Two equal rooms joined by two doors

The hard box 0 < x < 12, 0 < y < 12 has a thin hard wall at x = 6, open for 1 < y < 6 and 7 < y < 9. Bound the lowest levels of the continuum −∇².

Bounds, including those on the lowest level's shift, are rounded outwards (lower ones down, upper ones up). Gaps and the shift come from the printed numbers.

Without the wall, the first levels are π²/72 = 0.1371 and 5π²/144 = 0.3427. With the doors shut, the first is 5π²/144 = 0.3427. At energy E, the mode sin qy with q = mπ/12 has κ = √(q² − E), and with unit value at the wall and zero at both ends, its slope drops there by D = 2κ coth 6κ.

Weinstein's method lowers the levels by relaxing ψ = 0 on the wall to the single condition ∫gψ dy = 0. Take g = 1 on (0, 0.75), 7 on (0.75, 1), 12 on (6, 6.25), 5 on (6.25, 6.75), 8 on (6.75, 7), 6 on (9, 9.25) and 1 on (9.25, 12), so that G = ∫g sin qy dy = [1 + 6 cos(3q/4) − 7 cos(q) + 12 cos(6q) − 7 cos(25q/4) + 3 cos(27q/4) − 8 cos(7q) + 6 cos(9q) − 5 cos(37q/4) − cos(12q)]/q. At E = 0.229:

m | κ | D | G | G²/D ≤
1 | 0.40058i | −0.8807 | 9.866 | −110.5
2 | 0.2125 | 0.4970 | −3.9627 | 31.6
3 | 0.6228 | 1.247 | −2.358 | 4.5
4 | 0.9315 | 1.863 | 2.800 | 4.3
5 | 1.2184 | 2.437 | 8.222 | 27.8
6 | 1.496 | 2.992 | −1.573 | 0.9
7 | 1.769 | 3.538 | −3.020 | 2.6
8 | 2.039 | 4.078 | 7.213 | 12.8
9 | 2.307 | 4.614 | 5.536 | 6.7
10 | 2.574 | 5.148 | −4.394 | 3.8

The later terms add at most 14.9, for a total of at most −0.6. A negative total means that the constraint removes the one level below E, so λ₁ ≥ 0.229. From above, let ψ solve −∇²ψ = Eψ in each room. Across the doors it is piecewise linear, with 0 at the ends and 3 at 1.5, 6 at 3.5, 4 at 5.5, 2 at 7.5, 2 at 8 and 1 at 8.5. Its transform is F = [−6 sin(q) + 9/2 sin(3q/2) + 5/2 sin(7q/2) + 7 sin(11q/2) − 8 sin(6q) − 4 sin(7q) + 4 sin(15q/2) + 2 sin(8q) − 2 sin(9q)]/q². At E = 0.239:

m | κ | D | F | F²D ≤
1 | 0.41287i | −1.0544 | 18.1256 | −346.4
2 | 0.1875 | 0.4634 | 14.036 | 91.3
3 | 0.6147 | 1.231 | 3.709 | 17.0
4 | 0.9261 | 1.852 | −2.898 | 15.6
5 | 1.2143 | 2.429 | −5.513 | 73.9
6 | 1.493 | 2.986 | −0.188 | 0.2
7 | 1.766 | 3.532 | 1.726 | 10.6
8 | 2.0365 | 4.073 | −3.258 | 43.3
9 | 2.305 | 4.610 | −2.028 | 19.0
10 | 2.572 | 5.144 | 1.428 | 10.5

The later terms add at most 61.1, for a total of at most −3.9. This has the sign of ∫|∇ψ|² − Eψ², so λ₁ ≤ 0.239. With several functions of each kind the sums become matrices, whose negative eigenvalues count the levels. The first row below starts afresh, with a constant g on each piece of wall and a single hat function in each door, and later rows subdivide these, most finely near the wall's tips. Levels that the first row already fixes to within 0.05% are left out.

functions g, ψ | λ₁ | λ₃ | λ₅ | λ₁'s gap/shift | time
3, 2 | 0.223 to 0.256 | 0.422 to 0.462 | 0.780 to 0.820 | 30% | 0.1 s
11, 10 | 0.2300 to 0.2358 | 0.4421 to 0.4481 | 0.7928 to 0.8002 | 5.3% | 0.1 s
22, 20 | 0.2316 to 0.2330 | 0.4439 to 0.4454 | 0.7946 to 0.7962 | 1.3% | 0.2 s
47, 42 | 0.23212 to 0.23226 | 0.4444 to 0.4447 | 0.7951 to 0.7953 | 0.13% | 0.5 s

The shift of λ₁ from the shut room is 0.1104 to 0.1106, and the table divides by the first. This shift is also the splitting from the lowest odd state, since that ignores the doors.